H at 2 bohr from a hard wall, in a magnetic field of 0.1, m = −1: a lower bound from the local energy, built term by term

An electron moves at distance r from a nucleus of charge 1 fixed at the origin. A magnetic field of strength 0.1 is parallel to z. In the symmetric gauge, and with spin left out, it adds 0.1²/8 times the squared distance from the axis, and 0.1/2 times the angular momentum about it. A hard wall confines it to z ≥ −2. E is the lowest level with angular momentum −1 about the z axis. In atomic units
  H = −∇²/2 + V, with V = −1/r + (r² − z²)/800 − 1/20.
A large variational calculation gives E ≈ −0.105698 (computed). The task is to prove a lower bound without a basis set.

The configurations are |z| ≤ r with z ≥ −2. The lowest state is unique and has no nodes beyond those that its symmetry forces, so it is χ times a function of r and z, where χ = x − iy. As ∇²χ = 0, ∇²(χf) = χΔf, where Δf = ∇²f + 2∇χ·∇f/χ. Then
  |∇r|² = 1, |∇z|² = 1, ∇r·∇z = z/r, Δr = 4/r, Δz = 0.

The local energy of φ = χ exp(−S) is
  W = Hφ/φ = V + ΔS/2 − |∇S|²/2.
For any state ψ of this form, integration by parts gives ⟨ψ|H − W|ψ⟩ = ∫|∇ψ − ψ∇φ/φ|²/2 ≥ 0, so E ≥ inf W (Barta's inequality). Here S must be finite inside the region. It may have cusps, but no kink across a surface, which would add a delta function to W. W is concave in the coefficients of S, so optimizing them is a convex problem with one constraint for each configuration, and only a few constraints are active. Adding a multiple of f to S changes W at the rate Δf/2 − ∇S·∇f. It can raise the best bound by at most its coefficient times the sum of these rates, weighted by the active constraints' Lagrange multipliers. Limits are for ε → 0⁺. Where W diverges, the constraint is that its leading coefficient is not negative, and the rates are those of that coefficient. The rates use the printed coefficients. Multipliers and optimized values are only computed. The multipliers add up to 1, apart from those where W diverges, and negligible ones are left out. “Proved” means that W ≥ the bound, with its denominators cleared, was verified rigorously for all configurations by Bernstein subdivision. Proved bounds are rounded down, and the gaps and their percentages come from the bounds and E as printed.

Start with S = αr + βz + γ ln(2 + z), for which
  W = (2α − 1)/r + (r² − z²)/800 − α²/2 − 1/20 − γ/(2(2 + z)²) − (β + γ/(2 + z))²/2 − αz(β + γ/(2 + z))/r.
With γ = −0.07, β = −0.08 and α = 0.56, E ≥ −0.166 is proved, which leaves a gap of 0.060 to the computed E.
At the optimum, the active constraints are:
  (1) r = 1/ε, z = 1/ε (far away, along +z): W → −α²/2 − αβ − β²/2 − 1/20, multiplier 0.54
  (2) r = 1.25, z = −1.25 (along −z): multiplier 0.26
  (3) r = 2.55, z = −0.92 (at 111° to +z): multiplier 0.2
Constraint (2) lies on r = −z, where
  W = (1 − 2α)/z − 1/20 − γ/(2(2 + z)²) − (α − β − γ/(2 + z))²/2.

Each new term comes from a scan of simple ones, with constants sized from the variational wave function. Every candidate in turn is added, with all the coefficients roughly optimized, and one is picked by how much of the gap it closes, with a penalty for a long Δf. The other candidates shown are sampled afterwards, favouring those that gain, but leaving out any that beat it or nearly tie. Pairs of the candidates shown are tried too, though some may be skipped. A pair is kept only if it looks clearly better than those tried that include the term picked and have no tiny coefficient. The search also tries dropping a term that it added earlier, or changing any constant in it. These tries are reported only when they are adopted.

Round 1. About 60 candidates are tried for a term δf, including these:
  f = z²/(20 + r), Δf = 2/(20 + r) − 8z²/(r(20 + r)²) + 2z²/(20 + r)³.
  f = (r² − z²)/(2 + r), Δf = 8/(2 + r) − 8r/(2 + r)² + 8z²/(r(2 + r)²) + 2r²/(2 + r)³ − 2z²/(2 + r)³.
  f = ln(5 + r² − z²), Δf = 8/(5 + r² − z²) − 4r²/(5 + r² − z²)² + 4z²/(5 + r² − z²)².
  f = z/(5 + r), Δf = 2z/(5 + r)³ − 6z/(r(5 + r)²).
  f = z²/(2 + r)², Δf = 2/(2 + r)² − 16z²/(r(2 + r)³) + 6z²/(2 + r)⁴.
  f = ln(20 + r), Δf = 4/(r(20 + r)) − 1/(20 + r)².
  f = z(r² − z²)/(2 + r)², Δf = 8z/(2 + r)² − 20rz/(2 + r)³ + 20z³/(r(2 + r)³) + 6r²z/(2 + r)⁴ − 6z³/(2 + r)⁴.
With all the coefficients optimized again:
  f | rates at (1), (2), (3) | weighted sum | best δ | bound
  z²/(20 + r) | −0.48, −0.048, 0.015 | −0.27 | −0.21 | −0.137
  (r² − z²)/(2 + r) | 0, 1.2, 0.13 | 0.34 | 0.074 | −0.152
  ln(5 + r² − z²) | 0.8, 0.8, 0.043 | 0.65 | 0.17 | −0.139
  z/(5 + r) | 0, 0.17, 0.053 | 0.055 | 1.2 | −0.133
  z²/(2 + r)² | 0, −0.26, 0.0062 | −0.066 | −0.11 | −0.161
  ln(20 + r) | 0, 0.040, 0.0066 | 0.012 | 7.4 | −0.149
  z(r² − z²)/(2 + r)² | 0, −0.47, 0.14 | −0.094 | −0.020 | −0.163
Keep z/(5 + r), so that S = αr + βz + γ ln(2 + z) + δz/(5 + r).
With δ = 1.2, γ = −0.43, β = −0.16 and α = 0.57, E ≥ −0.135 is proved, which leaves a gap of 0.029.
At the optimum, the active constraints are:
  (1) r = 4.13, z = −0.28 (at 94° to +z): multiplier 0.46
  (2) r = 3.5, z = 3.5 (along +z): multiplier 0.41
  (3) r = 1/ε, z = 1/ε (far away, along +z): W → −α²/2 − αβ − β²/2 − 1/20, multiplier 0.08
  (4) r = 1.27, z = −1.27 (along −z): multiplier 0.05
Constraint (2) lies on r = z, where
  W = (2α − 1)/z − 1/20 − γ/(2(2 + z)²) − 3δ/(5 + z)² + δz/(5 + z)³ − (α + β + γ/(2 + z) + δ/(5 + z) − δz/(5 + z)²)²/2.

Round 2. About 60 candidates are tried for a term ηf, including these:
  f = z²/(2 + r)².
  f = z(r² − z²)/(20 + r), Δf = 8z/(20 + r) − 10rz/(20 + r)² + 10z³/(r(20 + r)²) + 2r²z/(20 + r)³ − 2z³/(20 + r)³.
  f = z²/(20 + r)², Δf = 2/(20 + r)² − 16z²/(r(20 + r)³) + 6z²/(20 + r)⁴.
  f = ln(30 + z²), Δf = 2/(30 + z²) − 4z²/(30 + z²)².
  f = z³/r², Δf = 6z/r² − 14z³/r⁴.
  f = z/(30 + r²), Δf = 8r²z/(30 + r²)³ − 14z/(30 + r²)².
  f = z(r² − z²)/(20 + r)², Δf = 8z/(20 + r)² − 20rz/(20 + r)³ + 20z³/(r(20 + r)³) + 6r²z/(20 + r)⁴ − 6z³/(20 + r)⁴.
With all the coefficients optimized again:
  f | rates at (1), (2), (3), (4) | weighted sum | best η | bound
  z²/(2 + r)² | 0.022, −0.13, 0, −0.32 | −0.059 | −0.35 | −0.1233
  z(r² − z²)/(20 + r) | 0.24, 0.60, 4, −0.24 | 0.66 | 0.025 | −0.1258
  z²/(20 + r)² | 0.0014, −0.0047, 0, −0.0050 | −0.0015 | −3.4 | −0.1314
  ln(30 + z²) | 0.027, −0.059, 0, −0.065 | −0.015 | −0.098 | −0.1325
  z³/r² | −0.045, −1.6, −0.41, 4.3 | −0.49 | −0.0090 | −0.1299
  z/(30 + r²) | 0.00683, −0.0156, 0, 0.0418 | −0.0012 | −1.6 | −0.1316
  z(r² − z²)/(20 + r)² | 0.010, 0.025, 0, −0.011 | 0.014 | 0.67 | −0.1262
Keep z²/(2 + r)², so that S = αr + βz + γ ln(2 + z) + δz/(5 + r) + ηz²/(2 + r)².
With η = −0.3, δ = 2, γ = −0.7, β = −0.17 and α = 0.556, E ≥ −0.1245 is proved, which leaves a gap of 0.019.
At the optimum, the active constraints are:
  (1) r = 3.24, z = 1.69 (at 59° to +z): multiplier 0.6
  (2) r = 4.75, z = −0.32 (at 94° to +z): multiplier 0.24
  (3) r = 1/ε, z = 1/ε (far away, along +z): W → −α²/2 − αβ − β²/2 − 1/20, multiplier 0.15
  (4) r = 1.5, z = −1.5 (along −z): multiplier 0.01

Round 3. About 60 candidates are tried for a term ζf, including these:
  f = 1/(20 + r + z), Δf = −80/(r(20 + r + z)³).
  f = z/(30 + r²).
  f = 1/(5 + r + z), Δf = −20/(r(5 + r + z)³).
  f = r(r² − z²)/(20 + r), Δf = 16r/(20 + r) − 8z²/(r(20 + r)) − 10r²/(20 + r)² + 10z²/(20 + r)² + 2r³/(20 + r)³ − 2rz²/(20 + r)³.
  f = (r² − z²)/(20 + r), Δf = 8/(20 + r) − 8r/(20 + r)² + 8z²/(r(20 + r)²) + 2r²/(20 + r)³ − 2z²/(20 + r)³.
With all the coefficients optimized again:
  f | rates at (1), (2), (3), (4) | weighted sum | best ζ | bound
  1/(20 + r + z) | 0.000095, −0.00029, 0, −0.0033 | −0.000046 | no gain (meaning under about 1% of what is left to gain)
  z/(30 + r²) | −0.0061, 0.0079, 0, 0.059 | −0.0012 | −3.8 | −0.1207
  1/(5 + r + z) | 0.0025, −0.00056, 0, −0.053 | 0.00084 | 2.1 | −0.1219
  r(r² − z²)/(20 + r) | 0.43, −0.098, 4, 0.28 | 0.84 | 0.025 | −0.1147
  (r² − z²)/(20 + r) | 0.056, −0.061, 0, 0.19 | 0.021 | 0.18 | −0.1205
Keep r(r² − z²)/(20 + r), so that S = αr + βz + γ ln(2 + z) + δz/(5 + r) + ηz²/(2 + r)² + ζr(r² − z²)/(20 + r).
With ζ = 0.0249, η = −0.4, δ = 1.3, γ = −0.76, β = −0.044 and α = 0.524, E ≥ −0.1149 is proved, which leaves a gap of 0.0092.
At the optimum, the active constraints are:
  (1) r = 3.97, z = 1.63 (at 66° to +z): multiplier 0.9577
  (2) r = 1.44, z = −1.44 (along −z): multiplier 0.04
  (3) r = 20, z = 0 (at 90° to +z): multiplier 0.002
  (4) r = 100, z = 0 (at 90° to +z): multiplier 0.0003
Constraint (3) lies on z = 0, where
  W = (2α − 1)/r − γ/8 − 1/20 + r²/800 + η/(2 + r)² + 8ζr/(20 + r) − 5ζr²/(20 + r)² + ζr³/(20 + r)³ − (α + 3ζr²/(20 + r) − ζr³/(20 + r)²)²/2 − (β + 0.5γ + δ/(5 + r))²/2.

Round 4. Try other constants in the term z²/(2 + r)², written as z²/(k + r)²:
  k = 0.3: −0.1165
  k = 1: −0.1134
  k = 5: −0.1181
  k = 10: −0.1220
Keep k = 1, so that S = αr + βz + γ ln(2 + z) + δz/(5 + r) + ηz²/(1 + r)² + ζr(r² − z²)/(20 + r).
With ζ = 0.024, η = −0.2, δ = 1.3, γ = −0.73, β = −0.067 and α = 0.526, E ≥ −0.1137 is proved, which leaves a gap of 0.0080.
At the optimum, the active constraints are:
  (1) r = 4.26, z = 1.9 (at 64° to +z): multiplier 0.84
  (2) r = 8.7, z = 0.6 (at 86° to +z): multiplier 0.08
  (3) r = 1.2, z = 0.2 (at 80° to +z): multiplier 0.05
  (4) r = 1.47, z = −1.47 (along −z): multiplier 0.03

Round 5. About 60 candidates are tried for a term κf, including these:
  f = z²/(20 + r).
  f = z³/(5 + r)², Δf = 6z/(5 + r)² − 20z³/(r(5 + r)³) + 6z³/(5 + r)⁴.
  f = z³/(2 + r)², Δf = 6z/(2 + r)² − 20z³/(r(2 + r)³) + 6z³/(2 + r)⁴.
  f = 1/(2 + r + z), Δf = −8/(r(2 + r + z)³).
With all the coefficients optimized again:
  f | rates at (1), (2), (3), (4) | weighted sum | best κ | bound
  z²/(20 + r) | 0.025, 0.044, 0.049, −0.20 | 0.021 | 0.023 | −0.1130
  z³/(5 + r)² | 0.046, 0.011, 0.016, 0.20 | 0.046 | 0.0088 | −0.1130
  z³/(2 + r)² | 0.095, 0.018, 0.058, 0.77 | 0.11 | 0.0049 | −0.1129
  1/(2 + r + z) | 0.0069, 0.0033, −0.053, −0.34 | −0.0068 | −0.52 | −0.1117
Keep 1/(2 + r + z), so that S = αr + βz + γ ln(2 + z) + δz/(5 + r) + ηz²/(1 + r)² + ζr(r² − z²)/(20 + r) + κ/(2 + r + z).
With κ = −0.5, ζ = 0.0249, η = −0.15, δ = 1, γ = −0.78, β = −0.042 and α = 0.514, E ≥ −0.112 is proved, which leaves a gap of 0.0063.
At the optimum, the active constraints are:
  (1) r = 3.3, z = 1 (at 72° to +z): multiplier 0.63999
  (2) r = 6, z = 6 (along +z): multiplier 0.21
  (3) r = 6.5, z = 0.3 (at 87° to +z): multiplier 0.13
  (4) r = 1.55, z = −1.55 (along −z): multiplier 0.02
  (5) r = 500, z = 0 (at 90° to +z): multiplier 0.00001

Round 6. Try other constants in the term r(r² − z²)/(20 + r), written as r(r² − z²)/(k + r):
  k = 3: −0.1108
  k = 10: −0.1107
  k = 50: −0.1165
  k = 100: −0.1187
Keep k = 10, so that S = αr + βz + γ ln(2 + z) + δz/(5 + r) + ηz²/(1 + r)² + ζr(r² − z²)/(10 + r) + κ/(2 + r + z).
With κ = −0.8, ζ = 0.019, η = −0.11, δ = 0.74, γ = −0.81, β = −0.01 and α = 0.491, E ≥ −0.1109 is proved, which leaves a gap of 0.0052.

So far, S = 0.491r − 0.01z − 0.81 ln(2 + z) + 0.74z/(5 + r) − 0.11z²/(1 + r)² + 0.019r(r² − z²)/(10 + r) − 0.8/(2 + r + z)
gives E ≥ −0.1109. The gap is 8.6% of the first one. Optimized, all the terms give −0.1107, and leaving out one that was added earlier would give:
  without z/(5 + r): −0.1148
  without z²/(1 + r)²: −0.1164
  without r(r² − z²)/(10 + r): −0.1222

The search went further. Those steps are left out, as each gained little or was not proved, but they did lead to a better bound. The best one proved is E ≥ −0.11, which leaves a gap of 0.0043, and comes from
  S = 0.47r − 0.839 ln(2 + z) + 0.74z/(5 + r) − 0.1z²/(1 + r)² + 0.017r(r² − z²)/(10 + r) − 0.8/(2 + r + z) + 0.2 ln(50 + r² − z²) + 0.006z³/r².